Certifying the spin gap of a seven-site cluster with 10 bonds in the extended Hubbard model

The seven sites have one orbital each, and the 10 bonds are 1–2–3–4–5–6, 1–3, 1–4, 1–5, 1–7 and 3–7. The Hamiltonian is H = −t Σ hᵢⱼ + U Σ nᵢ↑nᵢ↓ + V Σ (nᵢ − 1)(nⱼ − 1), where hᵢⱼ = Σσ (c†ᵢσ cⱼσ + h.c.) hops along a bond. Here t = 1, U = 2 and V = 1 on the bonds, so energies are in units of t.

For nine electrons in this finite lattice model, E(S) is the lowest energy with total spin S. Which spin lies lowest, and by how much?

Bounds are rounded outwards (lower ones down, upper ones up). Gaps and percentages come from the rounded numbers.

The one-electron levels are −3.310, −1.182, 0 (twice), 0.723, 1.768 and 2, so nine free electrons leave an open shell, with one in the orbital at 0.723. Site by site, the frontier orbital is (0.51, 0.11, −0.59, −0.31, 0.30, −0.42, 0.11) at 0.723.

S | multiplets | free electrons | E(S) ≤ (numerical eigenvector)
1/2 | 490 | −8.26 | −3.797
3/2 | 224 | −6.49 | −2.102
5/2 | 21 | −4.49 | −0.220

The trial states suggest Δ = E(3/2) − E(1/2) ≈ 1.695, but a positive lower bound on Δ needs a lower bound on E(3/2) above −3.797. We minimize ⟨H⟩ over moments for which ⟨A†B⟩ is a positive semidefinite matrix, and verify the dual solution in interval arithmetic. The sector enters as ⟨A†Z⟩ = 0 for Z = Σnᵢ − 9 and the total Sᶻ − S and S⁺, which annihilate a multiplet's top state. Operators that lead to an impossible sector are set to annihilate the state. Moments are averaged over the symmetry (2↔7). Rung 0 draws A and B from 1, cᵢσ, nᵢ, nᵢ↑nᵢ↓, cᵢ↑cᵢ↓ and the spins Sᵢ, and each later rung adds a family, all together with adjoints, spin-rotated images and i ↔ j.

rung | added | moments | seconds | E(1/2) ≥ | E(3/2) ≥ | Δ ≥ | Δ ≤
0 | – | 223 and 223 | 0.2 | −5.156 | −3.169 | 0.628 | 3.054
1 | nᵢ↓cᵢ↑ on the 7 sites | 317 and 317 | 0.2 | −5.057 | −3.112 | 0.685 | 2.955
2 | c†c and cc on all 21 pairs (the D, Q and G conditions) | 1357 and 1357 | 7.9 | −3.817 | −2.109 | 1.688 | 1.715
3 | Sᶻᵢcⱼ↑ + S⁻ᵢcⱼ↓ on the 10 bonds | 1683 and 1683 | 13 | −3.817 | −2.109 | 1.688 | 1.715
4 | nᵢcⱼ↑ on the 10 bonds | 2224 and 2224 | 21 | −3.810 | −2.106 | 1.691 | 1.708

Rung 0 is the first to prove Δ > 0, and the last bracket is 1.0% as wide as the expected gap. For the other spins, a certified diagonalization gives E(5/2) ≥ −0.221. So the ground state is a doublet, and these bounds put every other spin at least 1.691 higher. Here the sectors are small enough for verified Cholesky factorizations of H − E. With the numerical eigenvectors they give −3.7974 ≤ E(1/2) ≤ −3.7973 and −2.1022 ≤ E(3/2) ≤ −2.1021, so 1.6951 ≤ Δ ≤ 1.6953. The differences of each rung's two lower bounds, 1.945, 1.708, 1.708 and 1.704 from rung 1 on, are only estimates. At rung 3, a rotation-invariant mixture with only ⟨S²⟩ ≥ 15/4 has 724 moments and gives E(3/2) ≥ −2.527, a loss of 0.418. Keeping Sᶻ = 3/2 but dropping the condition on S⁺ gives −2.109, with no loss at these digits.

Some uncertified moments at rung 4, beside the symmetry-averaged trial states', are:

moment | S = 1/2, optimum | S = 1/2, trial | S = 3/2, optimum | S = 3/2, trial
⟨Sᶻ₁⟩ | 0.107 | 0.106 | 0.081 | 0.079
⟨Sᶻ₂⟩ | −0.003 | −0.003 | 0.054 | 0.053
⟨Sᶻ₃⟩ | 0.130 | 0.131 | 0.364 | 0.365
⟨Sᶻ₄⟩ | 0.023 | 0.022 | 0.352 | 0.353
⟨Sᶻ₅⟩ | 0.089 | 0.091 | 0.209 | 0.210
⟨Sᶻ₆⟩ | 0.157 | 0.156 | 0.386 | 0.387
⟨h₁₂⟩ | 0.814 | 0.817 | 0.963 | 0.966
⟨h₁₃⟩ | 0.460 | 0.460 | 0.283 | 0.284
⟨h₁₄⟩ | 0.484 | 0.479 | 0.727 | 0.728
⟨h₁₅⟩ | 0.960 | 0.964 | 0.646 | 0.647
⟨h₂₃⟩ | 0.828 | 0.830 | 0.574 | 0.573
⟨h₃₄⟩ | 0.958 | 0.964 | 0.263 | 0.261
⟨h₄₅⟩ | 0.666 | 0.662 | 0.530 | 0.529
⟨h₅₆⟩ | 1.154 | 1.157 | 0.684 | 0.684
electrons per orbital at −1.182 | 1.980 | 1.981 | 1.977 | 1.977
electrons per orbital at 0.000 | 1.970 | 1.972 | 1.500 | 1.500
electrons per orbital at 0.723 | 0.987 | 0.989 | 0.963 | 0.962
electrons per orbital at 1.768 | 0.063 | 0.058 | 0.758 | 0.757
electrons per orbital at 2.000 | 0.051 | 0.048 | 0.323 | 0.323

For other values of V the first rungs give these lower bounds on Δ.

V | E(1/2) ≤ | E(3/2) ≤ | difference | rung 1 | rung 2 | rung 3 | rung 4
0 | −2.725 | −1.643 | 1.082 | 0.743 | 1.081 | 1.081 | 1.081
0.25 | −2.879 | −1.691 | 1.188 | 0.698 | 1.185 | 1.185 | 1.185
0.5 | −3.098 | −1.775 | 1.323 | 0.672 | 1.318 | 1.318 | 1.320
2 | −6.497 | −3.681 | 2.816 | 1.110 | 2.809 | 2.809 | 2.811